Stark shift of thioacetaldehyde at 15 kV/cm

Treat thioacetaldehyde (SMILES CC=S) as a rigid rotor with principal axes a, b and c, ignoring nuclear spin. Its calculated dipole (B3LYP/def2-SVPD) is 2.49 D along the a axis and 0.59 D along the b axis. With no angular momentum about the field, a state is a function of the field's direction n = (x, y, z) in the frame (a, b, c). In GHz, with its rounded rotational constants, a coupling of 0.5034 per D·kV/cm and L = −i n×∇ on the unit sphere,

H = 48.9 L_x² + 5.69 L_y² + 5.26 L_z² − 18.8x − 4.5y.

Bound its lowest eigenvalue E, and how well 15 kV/cm orients the dipole. All claims are about this model, not about experiment.

Bounds, including derived ones and any figure marked "at least", are rounded outwards (lower ones down, upper ones up), and the field term's minimum is rounded down. Gaps and percentages come from the printed bounds.

The field term alone gives E ≥ −19.3311. To use the kinetic energy, take Barta's bound E ≥ min Hψ/ψ with ψ = exp(k·n). The linear part of this local energy is (10.95k_x − 18.8)x + (54.16k_y − 4.5)y, when k_z = 0, and the rest is −48.9(n×k)_x² − 5.69(n×k)_y² − 5.26(n×k)_z². Cancelling the linear part, with k ≈ (1.72, 0.0831, 0), proves E ≥ −17.12. The better choice k = (1, 0.07, 0) has

Hψ/ψ ≈ −7.85x − 0.709y − 0.026x² + 0.736xy − 5.26y² − 5.93z².

Add 5.93(x² + y² + z² − 1), which is zero, and complete the squares:

5.904(x + 0.06236y − 0.6648)² + 0.647(y − 0.1694)² + 0.00039z² − 8.558.

Done in exact fractions, this gives E ≥ −8.56.

From above, k = (1.2, 0.08, 0) has |⟨n⟩| = coth 2|k| − 1/(2|k|) = 0.600675, with |k| = 1.20266, and energy (0.600675/1.20266)(5.475·1.2² + 27.08·0.08² − 18.8·1.2 − 4.5·0.08). Hence E ≤ −7.423.

For a convergent ladder, keep the spherical harmonics up to J, and within the rest replace the field term by its minimum, about −19.3311. That lowers H and leaves only shell J + 1 coupled; higher shells lie above 5.26(J + 2)(J + 3) − 19.3311. At J = 0 the coupled levels solve E = −18.8²/[3(−8.38 − E)] − 4.5²/[3(34.83 − E)], the rest of shell 1 lies at 35.26, and the bound is the least of all these.

J | lower | Ritz (upper) | gap/|E| | time
0 | −16 | 0 | 214% | 5 ms
1 | −8.2 | −6.7 | 20% | 5 ms
2 | −7.492 | −7.459 | 0.44% | 7 ms
3 | −7.48322 | −7.48291 | 0.0041% | 6 ms
4 | −7.4831682 | −7.4831669 | 1.7×10⁻⁵% | 7 ms
5 | −7.4831681 | −7.4831680 | 1.3×10⁻⁶% | 10 ms

So the exponentials miss E by 14% from below and 0.80% from above, and the ladder passes them at J = 1 and J = 2. Second-order perturbation theory, −(18.8²/10.95 + 4.5²/54.16)/3 = −10.88, is too low by at least 3.3. Harmonic libration about the field, with quanta 14.26 and 17.62, gives half their sum less 19.3311, or −3.391, too high by at least 4.0. Taken alone, the dipole along a gives [−7.3963, −7.3962] and the dipole along b gives [−0.12449, −0.12448]; their sum is too low by at least 0.037.

E is concave in the field, and its slope against the relative field is −√(18.8² + 4.5²)⟨cos⟩, for the angle between dipole and field. At 14.85 and 15.15 kV/cm it is at least −7.36741 and −7.59934, against at most −7.48316 midway. So (−7.36741 + 7.48316)/0.01 ≤ √(18.8² + 4.5²)⟨cos⟩ ≤ (−7.48316 + 7.59934)/0.01, and for thioacetaldehyde ⟨cos⟩ lies in [0.5987, 0.6011]. The last Ritz state has ⟨n⟩ = (0.608, 0.039, 0), uncertified, for a dipole along (0.973, 0.233, 0). The next eigenvalue of this H, 10.95 above E without a field, lies in [13.80122, 13.80123] by the last row's matrices, which is 21.2843 to 21.2844 above it.

Gaps and ratios use the printed bounds unless stated. Intermediate decimals and uncertified values are each rounded from full precision, but the libration estimate uses the printed ones. The comparisons with E use the table's best bounds, which are tighter than the worked exponentials'.